Counting the vibrational levels of ¹¹³In⁺–²⁰Ne

Let ρ = r/(3.4 Å) > 0 be the scaled separation in ¹¹³In⁺–²⁰Ne, and u = 1/ρ. Without rotation, in cm⁻¹,

H = −B d²/dρ² + V, B = 0.08588, V = −279u⁴ + 688u⁶ − 2118u⁸ + 2238u¹⁰ − 846u¹² + 106u¹⁴.

B belongs to the reduced mass 16.98 daltons. V was fitted to counterpoise-corrected CCSD(T) energies in a diffuse triple-zeta basis from 2.8 to 6.4 Å (rms error 0.6% of the depth), so its coefficients are not the true long-range constants. The rounded numbers define H, whose continuum starts at 0.

Bound the number N of negative eigenvalues, and the scattering length of this model. All claims are about this model, not about experiment.

Bounds on the scattering length, and figures marked "at least" or "at most", are rounded outwards (lower ones down, upper ones up).

The substitution ψ(ρ) = ρφ(u) turns ⟨H⟩/B into ∫(φ′² + qφ²)du, where bound states have φ(0) = 0, and

q = V/(Bu⁴) ≈ −3249 + 8011u² − 24660u⁴ + 26060u⁶ − 9851u⁸ + 1234u¹⁰.

The long tail is now a finite well, since q ≥ 0 beyond u ≈ 1.18694. Bargmann's bound is the integral of u|q| over that well, about 2288.44 − 3975.12 + 11493.54 − 12832.35 + 5467.18 − 804.22 = 1637.47, so N ≤ 1637.

The curve Au⁶ − Cu⁴ is solvable at zero energy, by u·exp(−√(A/B)u²/2) times Laguerre polynomials, and gains a level each time C/√(AB) passes 3, 7, 11, …. It lies under V for A = 240 and C = 453.3, as 174.3 + 448u² − 2118u⁴ + 2238u⁶ − 846u⁸ + 106u¹⁰ ≥ 0. Then C/√(AB) = 99.85, so N ≤ 25.

By Sturm's oscillation theorem, N is the number of nodes of the solution of φ″ = qφ that decays into the repulsive wall; it need not vanish at u = 0. Enclose q between staircases and integrate from a point beyond which q ≥ 0. The higher staircase, started with φ = 0, raises H and can only lose nodes. The lower one, started with φ′ = 0, can only gain them. On 8 steps of 0.15, with the phase 0.15√(−q) of each step in units of π:

u | q at most | phase | nodes so far | q at least | phase | nodes so far
1.2 to 1.05 | 250 | – | 0 | −2020 | 2.15 | 2
1.05 to 0.9 | −2010 | 2.14 | 2 | −2910 | 2.58 | 5
0.9 to 0.75 | −2820 | 2.54 | 5 | −2950 | 2.59 | 7
0.75 to 0.6 | −2500 | 2.39 | 7 | −2830 | 2.54 | 10
0.6 to 0.45 | −2410 | 2.34 | 9 | −2510 | 2.39 | 12
0.45 to 0.3 | −2430 | 2.35 | 12 | −2710 | 2.49 | 15
0.3 to 0.15 | −2700 | 2.48 | 14 | −3090 | 2.65 | 17
0.15 to 0 | −3080 | 2.65 | 17 | −3250 | 2.72 | 20

These staircases give 17 ≤ N ≤ 20. Once the two counts agree, no level crosses zero between the staircases, and the scattering length −3.4φ′(0)/φ(0) Å lies between theirs. Starting from u = 1.4:

steps | N | scattering length (Å) | time
16 | 18 to 20 | no bound | 70 ms
64 | 18 to 19 | no bound | 300 ms
256 | 19 | [283, 1503] | 20 ms
1024 | 19 | [442, 596] | 60 ms
4096 | 19 | [491, 528] | 300 ms
16384 | 19 | [504.5, 513.5] | 0.96 s

So ¹¹³In⁺–²⁰Ne has exactly 19 vibrational levels in this model. Bargmann's integral is 86.2 times that, and the solvable curve has 6 too many. The semiclassical count, the integer part of ∫√(−q)du/π + 1/4 = 19.115, is right. Gribakin and Flambaum's estimate of the length is −193.792 tan 18.6152662π = 511.56 Å, which is not excluded. Some other isotopes, with 16384 steps:

pair | B | semiclassical | N | scattering length (Å)
¹¹⁵In⁺–²⁰Ne | 0.08563 | 19.14 | 19 | [398.5, 404.5]
¹¹³In⁺–²¹Ne | 0.08239 | 19.51 | 19 | [−7.6, −6.4]
¹¹⁵In⁺–²¹Ne | 0.08216 | 19.54 | 19 | [−24.5, −23.2]
¹¹³In⁺–²²Ne | 0.07921 | 19.89 | 19 | [−590, −578]
¹¹⁵In⁺–²²Ne | 0.079 | 19.92 | 19 | [−799, −778]

Gaps and ratios use the printed bounds unless stated. Intermediate decimals and uncertified values are each rounded from full precision.